Two qubits with XX coupling, and one mode with longitudinal coupling

With Pauli matrices X, Y, Z and an untruncated oscillator a, in units of a's quantum,
H = 0.5(Z₁ + Z₂) + X₁X₂ + a†a + Z₂(a + a†).
Bound the ground energy E from below, by sums of squares and by constraints on the ground state's moments.

Bounds are rounded outwards (lower ones down, upper ones up). Gaps and percentages come from the printed numbers, unless stated otherwise.

H is real and commutes with Z₁Z₂. A Ritz state with up to 12 quanta gives E ≤ −2.18568686, which is S ≈ 0.771 below the uncoupled level at −1.4142. Dropping the square A†A with A = Z₂ + a leaves −1 + 0.5(Z₁ + Z₂) + X₁X₂, so E ≥ −2.4143, a gap of 0.30 S.

Any other squares A†A may be dropped too, if what remains acts on the qubits alone. Letting A combine a, a† and qubit operators of the same symmetry gives −2.2030, closing 92% of that gap. Further terms in A, the best pair first, with the runners-up in brackets:
Z₁a and Z₁a†: −2.18621, 99.8% closed (in their place, the pair with Z₂a would reach about −2.18621 and that with X₁X₂a −2.19584).

Pruned and rounded, such a certificate is H = R + Σ Qᵢⱼvᵢ†vⱼ, with Q positive semidefinite and given by its lower triangle:
v = (Z₁, Z₂, Y₁Y₂, Z₁Z₂, a, a†, Z₁a, Z₁a†),
Q = [0.176; 0.04, 0.042; −0.099, −0.049, 0.184; 0.234, 0.115, −0.5, 1.41; −0.089, −0.033, 0.163, −0.483, 0.199; 0.089, 0.043, −0.163, 0.447, −0.147, 0.147; −0.097, −0.01, −0.169, 0.53, −0.151, 0.151, 0.497; 0.097, 0.046, −0.169, 0.46, −0.151, 0.151, 0.147, 0.157].
Expanding reproduces H's terms with oscillators, here up to adjoints:
Z₂a: −0.033 + 0.043 + 0.53 + 0.46 = 1
a†a: 0.199 + 0.147 + 0.497 + 0.157 = 1
a: −0.097 + 0.097 = 0
Z₁a: −0.089 + 0.089 = 0
iX₁Y₂a: −0.169 + 0.169 = 0
Y₁Y₂a: 0.163 − 0.163 = 0
Z₁Z₂a: −0.01 + 0.046 − 0.483 + 0.447 = 0
a²: −0.147 + 0.147 = 0
Z₁a²: −0.151 + 0.151 = 0
Z₁a†a: −2·0.151 + 2·0.151 = 0
What remains is R = −2.116 − 0.032(Z₁ − Z₂) − 0.08Z₁Z₂, whose lowest eigenvalue gives E ≥ −2.196. This short version closes 95% of the first gap.

Allowing every A that is linear in the oscillator is the same as minimizing ⟨H⟩ over moments of degree 2 with all ⟨A†A⟩ ≥ 0, and gives −2.185785. An eigenstate also has ⟨[H, O]⟩ = 0, which that optimum violates. Of the most violated cases, these four gain most, with shares from unrounded bounds:
[H, Y₁Y₂a] = −iY₁X₂ − i(X₁Y₂a + Y₁X₂a) − Y₁Y₂a − 2i(Y₁X₂a² + Y₁X₂a†a) has the mean −0.0093. Imposed alone, it closes 11% of what is left.
[H, X₁X₂a] = iX₁Y₂ − X₁X₂a + i(X₁Y₂a + Y₁X₂a) + 2i(X₁Y₂a² + X₁Y₂a†a) has the mean 0.0093. Imposed alone, it closes 11% of what is left.
[H, Z₁a²] = −2Z₁Z₂a − 2Z₁a² − 2iY₁X₂a² has the mean −0.0098. Imposed alone, it closes 8.1% of what is left.
[H, Z₂a²] = −2a − 2Z₂a² − 2iX₁Y₂a² has the mean −0.0098. Imposed alone, it closes 8.1% of what is left.
A ground state has ⟨O†[H, O]⟩ ≥ 0 as well, since O cannot lower its energy. One case limits the fourth moment:
O = a²: ⟨2Z₂a†²a + 2a†²a²⟩ ≤ 0.

In the table O runs over the products whose commutator fits the degree, and ⟨Oᵢ†[H, Oⱼ]⟩ is a positive matrix. A row keeps the bound from a subset of its constraints if that came out higher.
constraints | moments | lower bound | gap/S | time
degree 2: squares | 27 | −2.185785 | 1.3e-4 | 9 ms
and [H, O] | 27 | −2.185725 | 4.9e-5 | 10 ms
and O†[H, O] | 27 | −2.185725 | 4.9e-5 | 30 ms
degree 4: squares alone | 65 | −2.185785 | 1.3e-4 | 30 ms
and O†[H, O] for O = a² | 65 | −2.185706 | 2.5e-5 | 20 ms
and [H, O] | 65 | −2.1856955 | 1.1e-5 | 20 ms
and O†[H, O] | 65 | −2.18568689* | 3.9e-8 | 70 ms
*Proved, but the solver was too inaccurate to tell whether these constraints give more.
Squares of degree 4 alone gain nothing, as their quartic terms cannot cancel. The solver's residuals are bounded with the ground state's ‖aᵏψ‖ ≤ 1, which follows from taking those powers for O. Maximizing ⟨H⟩ under the last row's constraints gives E ≤ −2.1856868 with no trial state.

With ⟨H⟩ held below the Ritz bound, the sixth row encloses these moments of the equal mixture of ground states:
moment | first row's optimum (uncertified) | proved
⟨Z₁⟩ | −0.920 | [−0.9203, −0.9202]
⟨Z₂⟩ | −0.920 | [−0.9203, −0.9202]
⟨X₁X₂⟩ | −0.366 | [−0.3654, −0.3652]
⟨Z₂a⟩ | −0.877 | [−0.8771, −0.8770]
⟨a²⟩ | 0.877 | [0.8770, 0.8771]
⟨a†a⟩ | 0.854 | [0.8540, 0.8541]